The zero-point energy of springs on an infinite decorated chain of three sites per cell

Each site has a position x and a momentum p = −i∂/∂x. H is the sum of h over all shifts of the site numbers by multiples of 3. Enclose the ground-state energy per cell, e₀, for
  (a) 2h = p₁² + p₂² + p₃² + 3x₁² + 4x₂² + 4x₃² + 2(x₁ − x₂)² + 3(x₁ − x₃)² + 3(x₁ − x₄)² + 2(x₂ − x₆)²
  (b) 2h = p₁² + p₂² + p₃² + 4x₁² + 4x₂² + x₃² + (x₁ − x₂)² + 4(x₁ − x₃)² + 3(x₁ − x₄)² + 3(x₂ − x₆)²

Bounds are rounded outwards (lower ones down, upper ones up), and the rounded matrix W has its diagonal lowered where the proof needs it. Percentages come from the rounded numbers as printed.

(a) The potential is xᵀKx/2, with K = {K₁₁ = 14, K₁₂ = −2, K₁₃ = −3, K₁₄ = −3, K₂₂ = 8, K₂₆ = −2, K₃₃ = 9}, symmetric and periodic, with traces taken per cell. Dropping the springs gives e₀ ≥ 2 + √3/2 ≥ 2.8660, and a product of Gaussians gives e₀ ≤ ½Σ√Kᵢᵢ = 3/2 + √2 + √14/2 ≤ 4.7851. The exact answer is ½ tr √K, so let W be a rounded, symmetric √K. With A = ∇ + Wx and R = K − W², 2H = A†·A + ΣWᵢᵢ + xᵀRx. If R is diagonally dominant then R ⪰ 0, and ½ tr W is a lower bound. The energy of the state exp(−xᵀWx/2) exceeds that by ¼ tr(RW⁻¹), which is at most (tr R)/(4w) if W ⪰ w > 0.

Take W = {W₁₁ = 3.3, W₁₂ = −0.3, W₁₃ = −0.5, W₁₄ = −0.4, W₂₂ = 2.6, W₂₆ = −0.4, W₃₃ = 2.7}.
Then R = {R₁₁ = 2.45, R₁₂ = −0.23, R₁₄ = −0.36, R₁₅ = −0.12, R₁₆ = −0.32, R₁₇ = −0.16, R₂₂ = 0.99, R₂₃ = −0.15, R₂₄ = −0.32, R₂₆ = 0.12, R₃₃ = 1.3, R₃₄ = −0.2}, whose diagonal dominates by 0.22, 0.05, 0.51. So e₀ ≥ 4.3. Gershgorin's discs give w = 1.7, and e₀ ≤ 4.3 + 4.74/(4·1.7) = 1699/340 ≤ 4.9971, which does not improve on the earlier upper bound.

Take W = {W₁₁ = 3.54, W₁₂ = −0.32, W₁₃ = −0.46, W₁₄ = −0.42, W₁₅ = −0.02, W₁₆ = −0.04, W₁₇ = −0.02, W₂₂ = 2.72, W₂₃ = −0.02, W₂₄ = −0.04, W₂₆ = −0.36, W₃₃ = 2.86, W₃₄ = −0.04}.
Then R = {R₁₁ = 0.7956, R₁₂ = −0.0456, R₁₃ = −0.1104, R₁₄ = −0.0992, R₁₅ = −0.0108, R₁₆ = −0.0536, R₁₇ = −0.0372, R₁₈ = −0.0148, R₁₉ = −0.0332, R₁,₁₀ = −0.0168, R₁,₁₁ = −0.0004, R₁,₁₂ = −0.0008, R₁,₁₃ = −0.0004, R₂₂ = 0.3672, R₂₃ = −0.038, R₂₄ = −0.0508, R₂₅ = −0.0264, R₂₆ = −0.0224, R₂₇ = −0.0376, R₂₈ = −0.0008, R₂₉ = −0.0016, R₂,₁₀ = −0.0008, R₃₃ = 0.4756, R₃₄ = 0.0612, R₃₅ = −0.022, R₃₆ = −0.044, R₃₇ = −0.026, R₃₈ = −0.0008, R₃₉ = −0.0016, R₃,₁₀ = −0.0008}, whose diagonal dominates by 0.0416, 0.0672, 0.0136. So e₀ ≥ 4.56. Gershgorin's discs give w = 1.74, and e₀ ≤ 4.56 + 1.6384/(4·1.74) = 2086/435 ≤ 4.7955, which does not improve on the earlier upper bound.

Hence 4.56 ≤ e₀ ≤ 4.7851, a gap of 12% of the upper bound on what the springs add (4.7851 − 2.866 = 1.9191). Numerically (uncertified) e₀ ≈ 4.6890, so the lower bound has 57% of the slack.

(b) Now K = {K₁₁ = 15, K₁₂ = −1, K₁₃ = −4, K₁₄ = −3, K₂₂ = 8, K₂₆ = −3, K₃₃ = 8}. Without springs, e₀ ≥ 5/2 = 2.5, and a product of Gaussians gives e₀ ≤ ½Σ√Kᵢᵢ = 2√2 + √15/2 ≤ 4.7650.

Keeping only the diagonal and the bonds, take W = {W₁₁ = 3.4, W₁₂ = −0.2, W₁₃ = −0.6, W₁₄ = −0.4, W₂₂ = 2.5, W₂₆ = −0.6, W₃₃ = 2.4}.
Then R = {R₁₁ = 2.72, R₁₂ = 0.18, R₁₃ = −0.52, R₁₄ = −0.28, R₁₅ = −0.08, R₁₆ = −0.36, R₁₇ = −0.16, R₂₂ = 1.35, R₂₃ = −0.12, R₂₄ = −0.44, R₂₆ = −0.06, R₃₃ = 1.52, R₃₄ = −0.24}, whose diagonal dominates by 0.02, 0.47, 0.22. So e₀ ≥ 4.15. Gershgorin's discs give w = 1.2, and e₀ ≤ 4.15 + 5.59/(4·1.2) = 2551/480 ≤ 5.3146, which does not improve on the earlier upper bound.

Take W = {W₁₁ = 3.6, W₁₂ = −0.15, W₁₃ = −0.65, W₁₄ = −0.4, W₁₆ = −0.05, W₂₂ = 2.65, W₂₄ = −0.05, W₂₆ = −0.55, W₃₃ = 2.55, W₃₄ = −0.05}.
Then R = {R₁₁ = 1.2675, R₁₂ = −0.11, R₁₃ = −0.07, R₁₄ = −0.1925, R₁₅ = −0.06, R₁₆ = −0.035, R₁₇ = −0.1625, R₁₉ = −0.02, R₂₂ = 0.65, R₂₃ = −0.1, R₂₄ = −0.105, R₂₅ = −0.0075, R₂₆ = −0.18, R₂₇ = −0.0475, R₂₉ = −0.0025, R₃₃ = 0.7675, R₃₄ = 0.0475, R₃₅ = −0.0075, R₃₆ = −0.065, R₃₇ = −0.02, R₃₉ = −0.0025}, whose diagonal dominates by 0.0425, 0.0225, 0.15. So e₀ ≥ 4.4. Gershgorin's discs give w = 1.25, and e₀ ≤ 4.4 + 2.685/(4·1.25) = 4.937, which does not improve on the earlier upper bound.

Hence 4.4 ≤ e₀ ≤ 4.7650, a gap of 16% of the upper bound on what the springs add (4.765 − 2.5 = 2.265). Numerically e₀ ≈ 4.6189, so the lower bound has 60% of the slack.